Density-matrix bounds for cyclic P₃⁻ as its P1–P3 and P2–P3 bonds stretch, (8e, 8o)

The model geometry is C2v, with these bond lengths in Å: P1–P2 2.46; P1–P3, P2–P3 2.07. From there P1–P3 and P2–P3 are set to r = 1.9, 2.07, 2.3, 2.5, 2.7, 2.9 and 3.2 Å, with the other exactly given coordinates fixed. At each point H is the Coulomb Hamiltonian of 8 electrons in the 8 natural orbitals of a ¹A₁ CASSCF/cc-pVDZ solution, with 19 inner orbitals (9 a₁, 1 a₂, 3 b₁, 6 b₂) kept full. This finite model is defined by its integrals in double precision, and its lower bounds say nothing about the continuum.

Orbitals at 2.07 Å (C2v labels; main atomic weights):
1 (a₁): σ(P2–P3, P1–P3); P1/P2 3p 48%, P3 3p 46%
2 (b₂): σ(P2–P3, P1–P3); P1/P2 3p 53%, P3 3p 44%
3 (a₁): σ(P1–P2); P1/P2 3p 96%
4 (a₂): π*(P1–P2); P1/P2 3p 98%
5 (b₁): π*(P2–P3, P1–P3); P1/P2 3p 49%, P3 3p 44%
6 (b₂): σ*(P1–P2); P1/P2 3p 92%
7 (b₂): σ*(P–P); P1/P2 3p 46%, P3 3p 41%
8 (a₁): σ*(P2–P3, P1–P3); P1/P2 3p 44%, P3 3p 29%

E(r) is H's lowest singlet eigenvalue, in millihartree (mEh) from −1022.178 hartree. The correlation energy will mean its depth below the restricted Hartree–Fock solution of H that is reached from Φ, the closed-shell determinant of these orbitals with most weight in that state. How do the lower bounds hold up along this path, and do MP2 or coupled cluster fall below them?

Energy bounds are rounded outwards (lower ones down, upper ones up), and MP2, CCSD and CCSD(T) energies towards E. The bounds' gaps, and the percentages that follow, come from the printed numbers.

⟨H⟩ is linear in the one- and two-electron density matrices (the moments), so its minimum under conditions that every state obeys is a lower bound, here certified in interval arithmetic. The minimizing moments are called the optimum. With annihilators a, occupations n = a†a and their total N, ⟨B†B⟩ ≥ 0 for any linear combination B of monomials aa (D), a†a† (Q) or a†a (G). For aaa (T1) or a†aa (T2), the three-electron terms cancel in ⟨B†B + BB†⟩ ≥ 0. The moments are spin-invariant, and obey the sum rules ⟨X(N − 8)⟩ = ⟨XS_z⟩ = 0 for X = 1 or a†a.

Full CI gives the trial state Ψ (¹A₁), which is numerically exact, so the gaps below are the lower bounds' own slack.
r | natural occupations | weight of Φ | correlation energy | E ≤
1.9 Å | 1.98 1.97 1.93 1.92 0.09 0.07 0.02 0.01 | 0.91 | 78.7 | −55.037
2.07 Å | 1.98 1.97 1.92 1.88 0.12 0.09 0.03 0.03 | 0.88 | 88.0 | −88.459
2.3 Å | 1.96 1.95 1.91 1.09 0.91 0.10 0.05 0.04 | 0.49 | 146 | −75.315
2.5 Å | 1.94 1.92 1.91 1.61 0.39 0.10 0.07 0.06 | 0.72 | 144 | −67.833
2.7 Å | 1.92 1.90 1.88 1.68 0.32 0.14 0.08 0.08 | 0.72 | 153 | −51.70
2.9 Å | 1.92 1.88 1.82 1.69 0.31 0.19 0.11 0.08 | 0.70 | 164 | −32.38
3.2 Å | 1.92 1.84 1.71 1.69 0.31 0.30 0.16 0.08 | 0.64 | 181 | −5.25

Lower bounds, with each gap as a share of the correlation energy:
r | DQ | DQG | DQG+T1 | DQG+T1+T2
1.9 Å | −633 (734%) | −68.10 (17%) | −60.44 (6.9%) | −55.796 (0.96%)
2.07 Å | −687 (680%) | −98.83 (12%) | −92.54 (4.6%) | −89.383 (1.1%)
2.3 Å | −996 (631%) | −89.55 (9.8%) | −79.60 (2.9%) | −76.258 (0.65%)
2.5 Å | −1127 (736%) | −83.43 (11%) | −74.16 (4.4%) | −69.353 (1.1%)
2.7 Å | −1193 (746%) | −69.59 (12%) | −60.10 (5.5%) | −53.97 (1.5%)
2.9 Å | −1229 (730%) | −52.9 (13%) | −42.99 (6.5%) | −35.61 (2.0%)
3.2 Å | −1255 (690%) | −30.2 (14%) | −19.37 (7.8%) | −10.14 (2.7%)
mean seconds | 0.05 | 0.08 | 0.2 | 1.2

Next is the DQG optimum, uncertified. An eigenvalue is the least value of a condition's mean square over B with coefficients of norm 1 (– if above −10⁻⁵).
r | DQG gap | largest difference from Ψ's occupations | T1 eigenvalue | T2 eigenvalue | gap closed by T1
1.9 Å | 13.063 | 0.013 | −0.011 | −0.015 | 59%
2.07 Å | 10.371 | 0.019 | −0.014 | −0.019 | 61%
2.3 Å | 14.235 | 0.018 | −0.021 | −0.036 | 70%
2.5 Å | 15.597 | 0.025 | −0.019 | −0.033 | 59%
2.7 Å | 17.89 | 0.042 | −0.022 | −0.038 | 53%
2.9 Å | 20.52 | 0.067 | −0.029 | −0.049 | 48%
3.2 Å | 24.95 | 0.10 | −0.040 | −0.066 | 43%

At 2.07 Å, Ψ has the leading weights |22220000⟩ 0.880, |22202000⟩ 0.035, |22111100⟩ 0.024 (digits are occupations of that point's natural orbitals, in order). The DQG optimum violates T2, for example on orbitals 3 [σ(P1–P2)], 4 [π*(P1–P2)], 5 [π*(P2–P3, P1–P3)] and 6 [σ*(P1–P2)]. Take B₁ = a†₃↓a₄↓a₄↑ and B₂ = a†₆↓a₅↑a₄↓ (braces are anticommutators).
rounded mean of | Ψ | DQG
{B₁†, B₁} = (1−n₃↓)n₄↑n₄↓ + n₃↓(1−n₄↑)(1−n₄↓) = n₃↓ − n₃↓n₄↑ − n₃↓n₄↓ + n₄↑n₄↓ | 0.063 | 0.074
{B₂†, B₂} = n₄↓n₅↑(1−n₆↓) + (1−n₄↓)(1−n₅↑)n₆↓ | 0.010 | 0.001
{B₁†, B₂} = −[n₄↓ + (1−n₄↓)]a†₄↑a†₆↓a₅↑a₃↓ = −a†₄↑a†₆↓a₅↑a₃↓ | −0.020 | −0.023
In the last column the cross term's size exceeds the Cauchy–Schwarz limit √(0.074×0.001) = 0.009. For B = B₁ + 3B₂, ⟨B†B + BB†⟩ = 0.074 + 9×0.001 − 6×0.023 = −0.055, against 0.033 in Ψ. Alone, this 2×2 block gives E ≥ −98.70, closing 1.3% of the gap.

That optimum also violates T1, for example on orbitals 3 [σ(P1–P2)], 4 [π*(P1–P2)], 5 [π*(P2–P3, P1–P3)] and 6 [σ*(P1–P2)]. Take B₁ = a₆↑a₄↓a₄↑ and B₂ = a₅↓a₄↑a₃↑.
rounded mean of | Ψ | DQG
{B₁†, B₁} = n₄↑n₄↓n₆↑ + (1−n₄↑)(1−n₄↓)(1−n₆↑) = 1 − n₄↑ − n₄↓ − n₆↑ + n₄↑n₄↓ + n₄↑n₆↑ + n₄↓n₆↑ | 0.062 | 0.067
{B₂†, B₂} = n₃↑n₄↑n₅↓ + (1−n₃↑)(1−n₄↑)(1−n₅↓) | 0.009 | 0.001
{B₁†, B₂} = −[n₄↑ + (1−n₄↑)]a†₄↓a†₆↑a₅↓a₃↑ = −a†₄↓a†₆↑a₅↓a₃↑ | −0.020 | −0.023
In the last column the cross term's size exceeds the Cauchy–Schwarz limit √(0.067×0.001) = 0.008. For B = B₁ + 2B₂, ⟨B†B + BB†⟩ = 0.067 + 4×0.001 − 4×0.023 = −0.021, against 0.018 in Ψ. Alone, this 2×2 block gives E ≥ −98.72, closing 1.1% of the gap.

At 3.2 Å, where the DQG gap is largest in mEh, Ψ has the leading weights |22220000⟩ 0.638, |22202000⟩ 0.085, |22020200⟩ 0.069. The DQG optimum violates T1, for example on orbitals 4 [π(P1–P2)] and 5 [π*(P1–P2)]. For B = a₅↓a₅↑a₄↑, {B†, B} = n₄↑n₅↑n₅↓ + (1−n₄↑)(1−n₅↑)(1−n₅↓) = 1 − n₄↑ − n₅↑ − n₅↓ + n₄↑n₅↑ + n₄↑n₅↓ + n₅↑n₅↓ has the mean 0.001 in Ψ, but −0.022 in that optimum. Alone, this inequality gives E ≥ −29.7, closing 2.0% of the gap.

That optimum also violates T2, for example on orbitals 2, 3 [σ(P2–P3, P1–P3)], 5 [π*(P1–P2)] and 6, 7 [σ*(P2–P3, P1–P3)]. Take B₁ = a†₅↓a₆↑a₂↑ and B₂ = a†₅↓a₇↑a₃↑.
rounded mean of | Ψ | DQG
{B₁†, B₁} = n₂↑(1−n₅↓)n₆↑ + (1−n₂↑)n₅↓(1−n₆↑) = n₅↓ − n₂↑n₅↓ + n₂↑n₆↑ − n₅↓n₆↑ | 0.095 | 0.120
{B₂†, B₂} = n₃↑(1−n₅↓)n₇↑ + (1−n₃↑)n₅↓(1−n₇↑) | 0.045 | 0.010
{B₁†, B₂} = [(1−n₅↓) + n₅↓]a†₂↑a†₆↑a₇↑a₃↑ = a†₂↑a†₆↑a₇↑a₃↑ | −0.056 | −0.071
In the last column the cross term's size exceeds the Cauchy–Schwarz limit √(0.120×0.010) = 0.035. For B = B₁ + 2B₂, ⟨B†B + BB†⟩ = 0.120 + 4×0.010 − 4×0.071 = −0.124, against 0.051 in Ψ. Alone, this 2×2 block gives E ≥ −29.8, closing 1.6% of the gap.

MP2, CCSD (iterated from the CISD amplitudes) and CCSD(T) are floating-point values for the same H, on the restricted Hartree–Fock solution that Φ relaxes to. A ? means that the printed bounds do not decide. Unmarked values lie above E.
r | HOMO–LUMO gap (hartree) | MP2 | CCSD | CCSD(T)
1.9 Å | 0.36 | −45.0 | −53.38 | −53.98
2.07 Å | 0.30 | −77.2 | −86.3 | −86.74
2.3 Å | 0.19 | −33.7 | −69.6 | −75.65 ?
2.5 Å | 0.25 | −45.4 | −63.7 | −64.5
2.7 Å | 0.27 | −29.4 | −47.0 | −48.0
2.9 Å | 0.27 | −8.6 | −26.8 | −28.3
3.2 Å | 0.25 | 21.4 | 1.8 | −1.4
None of the values shown falls below a lower bound.

One point's lower bound and another's upper bound enclose E(3.2 Å) − E(2.07 Å), which the trial energies put at 83.209.
conditions | at least | at most | width over that
DQG | −30.2 − (−88.459) = 58.259 | −5.25 − (−98.83) = 93.58 | 42%
DQG+T1 | −19.37 − (−88.459) = 69.089 | −5.25 − (−92.54) = 87.29 | 22%
DQG+T1+T2 | −10.14 − (−88.459) = 78.319 | −5.25 − (−89.383) = 84.133 | 7.0%
DQG+T1 proves that 2.07 Å is the lowest of these points in this orbital space, whereas DQG cannot rule out 2.3 Å.